A one-dimensional cluster A₃B with contact forces

The real line holds three bosons A of mass 2 and one particle B of mass 9. H = Σpᵢ²/2mᵢ + Σgᵢⱼδ(xᵢ − xⱼ) over six pairs (ħ = 1), where g(AA) = −4 and g(AB) = −1. Is A₃B stable, and where is the bottom E of its spectrum?

Decimal bounds, including those on the margin of stability, are rounded outwards (lower ones down, upper ones up). Percentages come from the printed bounds.

A pair of reduced mass μ has the cusp exp(−κ|x|), with κ = −μg: κ(AA) = 4 × 1 = 4 and κ(AB) = 1 × 18/11 = 18/11. So A₂ is bound at −½ × 4 × 4 = −8 and AB is bound at −½ × 18/11 × 1 = −9/11.

Hall–Post: the internal kinetic energy is the sum of the pairs' relative ones with weights (mᵢ + mⱼ)/15, and each weight divides that pair's energy. That gives E ≥ −3 × 8/(4/15) − 3 × (9/11)/(11/15) = −11295/121 ≥ −93.3472.

Barta: E is at least the least Hψ/ψ of any positive ψ. The product ψ of the six cusps cancels every δ, and decays in each gap at the rate a = Σκ of the pairs spanning it. With vᵢ = −∂ᵢ ln ψ/mᵢ, the two orderings up to reflection have
ordering | a | v | Hψ/ψ = −Σ½mv² | probability
AAAB | 106/11, 124/11, 54/11 | −53/11, −9/11, 35/11, 6/11 | −2809/121 − 81/121 − 1225/121 − 162/121 = −4277/121 | 53/80
AABA | 106/11, 124/11, 106/11 | −53/11, −9/11, 2/11, 53/11 | −2809/121 − 81/121 − 18/121 − 2809/121 = −5717/121 | 27/80
The least value, in AABA, proves E ≥ −5717/121 ≥ −47.2480. The probabilities go as 1/Πa, and averaging gives E ≤ −433/11 ≤ −39.3636.

The v need not be a gradient. Squaring ∂ᵢ + mᵢvᵢ proves E ≥ −max Σ½mv² whenever the separation speeds of two neighbours, before and after their exchange, add up to at least −2g: 8 for AA and 2 for AB. The optimum rounds to this, with v reversed and negated in mirror images.
ordering | v | Σ½mv²
AAAB | −5.28, −1.28, 2.72, 0.86 | 40.2434
AABA | −4.71, −0.71, 0.29, 4.15 | 40.28915
In AAAB, for instance, AA has 2 × 4 = 8 and AB has −1.86 + 3.86 = 2 with AABA. Hence E ≥ −40.28915.

For an upper bound, let the rate in a gap depend freely on the two groups that it separates: a = 9.7 for A–A₂B, 6.7 for B–A₃ and 11.9 for A₂–AB.
ordering | probability | v | Σ½mv² | contacts Σga
AAAB | 0.5915 | −4.85, −1.1, 2.6, 67/90 | 33.99 | −38.8 − 47.6 − 6.7 = −93.1
AABA | 0.4085 | −4.85, −1.1, 11/45, 4.85 | 48.52 | −38.8 − 11.9 − 9.7 = −60.4
The unrounded entries give E ≤ −39.8153, and sums of 3, 8 and 24 such functions, with identical particles told apart and then symmetrized, give −39.9337, −40.0379 and −40.0597 (1.2 s).

Against E ≤ −40.0597, relative gaps are 133% for Hall–Post, 18% for Barta and 0.51% for the unrounded v, whose bound is −40.2654 (10 ms). Uncertified, the optimum's multipliers (and the trial state) give probability 0.518 (0.554) to AAAB and 0.482 (0.446) to AABA, while ⟨δ⟩ is 5.61 (5.60) for AA and 4.41 (4.32) for AB.

The same bound on the fragments gives thresholds of −32 for B + A₃, at least −11.5369 for A + A₂B and −97/11 for A₂ + AB. So A₃B is stable, by at least 8.0597 and at most 8.2654, against B + A₃.